Order of two Bloch levels at k = (1, 0, 0) in a base-centred orthorhombic lattice with space group Ccce

A particle in the infinite continuum has H = −∇² + V, with

V = −2 C₁ + 3 C₂ + 2 C₃
C₁ = cos 2x
C₂ = cos x sin y sin z
C₃ = sin x cos y sin 2z

The coordinates are the phases bᵢ·r of the conventional cell's reciprocal basis, so ∇² = ∂x² + 1.5∂y² + 2∂z², with energies in units of ħ²b₁²/2m. Reciprocal vectors G = (h, j, l) have integer entries with h + j even, and |G|² = h² + 1.5j² + 2l².

At Bloch vector k = (1, 0, 0), sector A is even under (x, y, z) → (x, −y, z + π), and odd under (−x + π, y, z + π) and (x + π, y, −z). Sector B is even under (−x + π, y, z + π) and (x, −y, z + π), and odd under (x + π, −y, −z + π). Bound their lowest levels, E_A and E_B, and Δ = E_B − E_A.

Bounds are rounded outwards (lower ones down, upper ones up). Percentages and bounds on Δ come from the printed numbers.

Term by term V ≥ −(2×1 + 3×1 + 2×1) = −7, and subdividing the cell proves V ≥ v = −5.01.

Sector A has symmetrized waves of kinetic energy 1, 3.5, 7, …, of which ten are needed.

function | kinetic energy t | mean square
f₁ = cos x | 1 | 1/2
f₂ = sin y sin z | 3.5 | 1/4
f₃ = cos x cos 2y | 7 | 1/4
f₄ = cos 2x sin y sin z | 7.5 | 1/8
f₅ = cos 3x | 9 | 1/2
f₆ = sin x sin 2y cos z | 9 | 1/8
f₇ = cos x cos 2z | 9 | 1/4
f₈ = sin 2x cos y sin 2z | 13.5 | 1/8
f₉ = cos x cos 2y cos 2z | 15 | 1/8
f₁₀ = sin x sin 2y cos 3z | 25 | 1/8

C₁f₁ = (1/2) f₁ + (1/2) f₅
C₂f₁ = (1/2) f₂ + (1/2) f₄
C₃f₁ = (1/2) f₈
Vf₁ = −f₁ + 1.5 f₂ + 1.5 f₄ − f₅ + f₈
C₁f₂ = f₄
C₂f₂ = (1/4) f₁ − (1/4) f₃ − (1/4) f₇ + (1/4) f₉
C₃f₂ = (1/4) f₆ − (1/4) f₁₀
Vf₂ = 0.75 f₁ − 0.75 f₃ − 2 f₄ + 0.5 f₆ − 0.75 f₇ + 0.75 f₉ − 0.5 f₁₀

So f₁ has energy θ = 1 − 1 = 0, and squared couplings (after normalization) w₂ = 1.5²/2 = 1.125, w₄ = 1.5²/4 = 0.5625, w₅ = 1² = 1 and w₈ = 1²/4 = 0.25. Orthogonal to f₁ and f₂, H ≥ t + v ≥ 7 − 5.01 = 1.99. So E = −0.94 is a lower bound if the Schur complement of H − E on f₁ and f₂ is nonnegative. Each other function lowers that by at most the product of its couplings over t + v − E, which leaves 1/2 × [[a, b], [b, c]], with
a = 0.94 − 0.5625/3.43 − 1/4.93 − 0.25/9.43 ≥ 0.546
c = 2.22 − 0.28125/2.93 − 1/3.43 − 0.34375/4.93 − 0.140625/10.93 − 0.0625/20.93 ≥ 1.746
|b| = |0.75 + 0.75/3.43| ≤ 0.969
As a > 0 and ac ≥ b², E_A ≥ −0.94. From above, f₁ + u f₂ has energy (1.5 u + 1.75 u²)/(1 + 0.5 u²), and u = −0.4 gives E_A ≤ −0.29.

Sector B starts at t = 1, 7, 7.5, …, of which eight are needed.

function | t | mean square
g₁ = sin x | 1 | 1/2
g₂ = sin 2x sin y sin z | 7.5 | 1/8
g₃ = sin 3x | 9 | 1/2
g₄ = cos y sin 2z | 9.5 | 1/4
g₅ = cos 2x cos y sin 2z | 13.5 | 1/8
g₆ = sin 4x sin y sin z | 19.5 | 1/8
g₇ = sin 5x | 25 | 1/2
g₈ = cos 4x cos y sin 2z | 25.5 | 1/8

C₁g₁ = −(1/2) g₁ + (1/2) g₃
C₂g₁ = (1/2) g₂
C₃g₁ = (1/2) g₄ − (1/2) g₅
Vg₁ = g₁ + 1.5 g₂ − g₃ + g₄ − g₅
C₁g₃ = (1/2) g₁ + (1/2) g₇
C₂g₃ = (1/2) g₂ + (1/2) g₆
C₃g₃ = (1/2) g₅ − (1/2) g₈
Vg₃ = −g₁ + 1.5 g₂ + g₅ + 1.5 g₆ − g₇ − g₈

Here θ = 1 + 1 = 2, and w₂ = 1.5²/4 = 0.5625, w₃ = 1² = 1, w₄ = 1²/2 = 0.5 and w₅ = 1²/4 = 0.25. Keeping g₁ and g₃, with E = 1.138 below 7 − 5.01:
a = 0.862 − 0.5625/1.352 − 0.5/3.352 − 0.25/7.352 ≥ 0.2627
c = 7.862 − 0.5625/1.352 − 0.25/7.352 − 0.5625/13.352 − 1/18.852 − 0.25/19.352 ≥ 7.3038
|b| = |−1 − 0.5625/1.352 + 0.25/7.352| ≤ 1.3821
As a > 0 and ac ≥ b², E_B ≥ 1.138. From above, g₁ + u g₃ has energy (2 − 2 u + 9 u²)/(1 + u²), and u = 0.14 gives E_B ≤ 1.860.

So far 1.428 ≤ Δ ≤ 2.8, which already puts A lower. Now let P project on a sector's n functions of least kinetic energy, listed above or not. Ritz's upper bound ignores the rest. Schur's lower bound keeps the couplings to them, but lowers V to −5.01 among them. Aronszajn's lowers W = V + 5.01 ≥ 0 to WP(PWP)⁻¹PW, and also bounds the second level, which Temple's inequality needs.

sector | n | Ritz (upper) | Schur | Aronszajn | Temple | (upper − best lower)/splitting | time
A | 1 | 0.00 | −2.13 | −1.87 | −19.39 | 82% | 5 ms
A | 3 | −0.30 | −0.94 | −0.81 | −1.31 | 22% | 4 ms
A | 7 | −0.597 | −0.628 | −0.627 | −0.688 | 1.3% | 5 ms
A | 16 | −0.6172 | −0.6192 | −0.6191 | −0.6278 | 0.083% | 4 ms
A | 36 | −0.618758 | −0.618780 | −0.618780 | −0.618974 | 0.00097% | 7 ms
B | 1 | 2.00 | 1.07 | 1.16 | no bound | 37% | 4 ms
B | 3 | 1.90 | 1.26 | 1.33 | 0.94 | 25% | 13 ms
B | 7 | 1.672 | 1.649 | 1.650 | 1.629 | 0.97% | 7 ms
B | 16 | 1.6589 | 1.6564 | 1.6564 | 1.6495 | 0.11% | 11 ms
B | 37 | 1.656987 | 1.656924 | 1.656925 | 1.656580 | 0.0027% | 20 ms
B | 82 | 1.65693362 | 1.65693353 | 1.65693353 | 1.65693257 | 4.0×10⁻⁶% | 15 ms

Hence 2.27569153 ≤ Δ ≤ 2.27571362, and A is lower. Among all the levels at this k (uncertified), E_A is band 1 and E_B is band 4.

First-order perturbation theory gives Δ = 2. Second order gives 0 − 1.125/2.5 − 0.5625/6.5 − 1/8 − 0.25/12.5 ≈ −0.682 for A, which is provably too low, by about 2.8% of |Δ|. For B it gives 2 − 0.5625/6.5 − 1/8 − 0.5/8.5 − 0.25/12.5 ≈ 1.710, which is provably too high, by about 2.3% of |Δ|.

Against E_B ≈ 1.65693, at n = 7 the Ritz value, 1.67130, is 0.01437 too high and the Schur bound, 1.64972, is 0.00721 too low. The omitted part of the state has mean kinetic energy 16 and mean potential −0.8 (uncertified), where the bound assumes −5.01. Giving every omitted function the least of their kinetic energies, 13.5, makes the Schur bound 1.64015, which multiplies its error by 2.3. Using the floor −7 instead makes the Schur bound 1.64264, which multiplies its error by 2.0.